Free fermions in disguise: an open chain of five spins with multi-spin terms

Each site has a spin ½ with Pauli matrices X, Y, Z, and a string is a product of these. Enclose the lowest eigenvalue E₀ of
  (a) H = −X₁ − 2Z₁X₂ − 2Z₁Z₂X₃ − Z₂Z₃X₄ − 3Z₃Z₄X₅
  (b) H = −2X₁ − 2Z₁X₂ − Z₁Z₂X₃ − 2Z₂Z₃X₄ − 2Z₃Z₄X₅
  (c) H = −X₁ − Z₁X₂ − 2Z₁Z₂X₃ − 2Z₂Z₃X₄ − 2Z₃Z₄X₅

Bounds, including intermediate ones, are rounded outwards (lower ones down, upper ones up). Percentages come from the rounded numbers as printed.

(a) A sum Σ aP of mutually anticommuting strings squares to Σ a², so it is at least −√(Σ a²). Splitting the terms into such groups,
  −X₁ − 2Z₁X₂ ≥ −√(1 + 4) = −√5
  −2Z₁Z₂X₃ − Z₂Z₃X₄ − 3Z₃Z₄X₅ ≥ −√(4 + 1 + 9) = −√14
and E₀ ≥ −√5 − √14 ≥ −5.9778.

Among earlier terms, the j-th anticommutes with just those from number k on, where k = 1, 1, 2, 3 for j = 2 to 5. As k never falls, the anticommutation graph is a unit interval graph, with no claw and no chordless cycle beyond triangles. By the theorem of Fendley and of Elman, Chapman and Flammia, the levels are then all the sums Σ ±ε, where the 1/ε² are the roots of Q(u), the sum over commuting subsets of terms of Π(−u·coefficient²). Let Qⱼ be Q for the first j terms. A subset either omits the j-th term or omits its neighbours. From Q₀ = 1,
  Q₁ = Q₀ − uQ₀ = 1 − u
  Q₂ = Q₁ − 4uQ₀ = 1 − 5u
  Q₃ = Q₂ − 4uQ₀ = 1 − 9u
  Q₄ = Q₃ − uQ₁ = 1 − 10u + u²
  Q₅ = Q₄ − 9uQ₂ = 1 − 19u + 46u²
So x = ε² is a root of x² − 19x + 46:
  ε² = 19/2 − √177/2, so 1.687 < ε < 1.688
  ε² = 19/2 + √177/2, so 4.018 < ε < 4.019

Hence E₀ ≥ −1.688 − 4.019 = −5.707 and E₀ ≤ −5.705, with a gap of at least 3.374 to the next distinct level. Numerically (uncertified) E₀ ≈ −5.7065, so the first bound was 4.8% too low.

(b) Grouping the terms,
  −2X₁ − 2Z₁X₂ ≥ −√(4 + 4) = −2√2
  −Z₁Z₂X₃ − 2Z₂Z₃X₄ − 2Z₃Z₄X₅ ≥ −√(1 + 4 + 4) = −3
and E₀ ≥ −3 − 2√2 ≥ −5.8285.

From Q₀ = 1,
  Q₁ = Q₀ − 4uQ₀ = 1 − 4u
  Q₂ = Q₁ − 4uQ₀ = 1 − 8u
  Q₃ = Q₂ − uQ₀ = 1 − 9u
  Q₄ = Q₃ − 4uQ₁ = 1 − 13u + 16u²
  Q₅ = Q₄ − 4uQ₂ = 1 − 17u + 48u²
So x = ε² is a root of x² − 17x + 48:
  ε² = 17/2 − √97/2, so 1.89 < ε < 1.891
  ε² = 17/2 + √97/2, so 3.663 < ε < 3.664

Hence E₀ ≥ −1.891 − 3.664 = −5.555 and E₀ ≤ −5.553, with a gap of at least 3.78 to the next distinct level. Numerically E₀ ≈ −5.5549, so the first bound was 4.9% too low.

(c) Grouping the terms,
  −X₁ − Z₁X₂ ≥ −√(1 + 1) = −√2
  −2Z₁Z₂X₃ − 2Z₂Z₃X₄ − 2Z₃Z₄X₅ ≥ −√(4 + 4 + 4) = −2√3
and E₀ ≥ −√2 − 2√3 ≥ −4.8784.

From Q₀ = 1,
  Q₁ = Q₀ − uQ₀ = 1 − u
  Q₂ = Q₁ − uQ₀ = 1 − 2u
  Q₃ = Q₂ − 4uQ₀ = 1 − 6u
  Q₄ = Q₃ − 4uQ₁ = 1 − 10u + 4u²
  Q₅ = Q₄ − 4uQ₂ = 1 − 14u + 12u²
So x = ε² is a root of x² − 14x + 12:
  ε² = 7 − √37, so 0.957 < ε < 0.958
  ε² = 7 + √37, so 3.617 < ε < 3.618

Hence E₀ ≥ −0.958 − 3.618 = −4.576 and E₀ ≤ −4.574, with a gap of at least 1.914 to the next distinct level. Numerically E₀ ≈ −4.5747, so the first bound was 6.6% too low.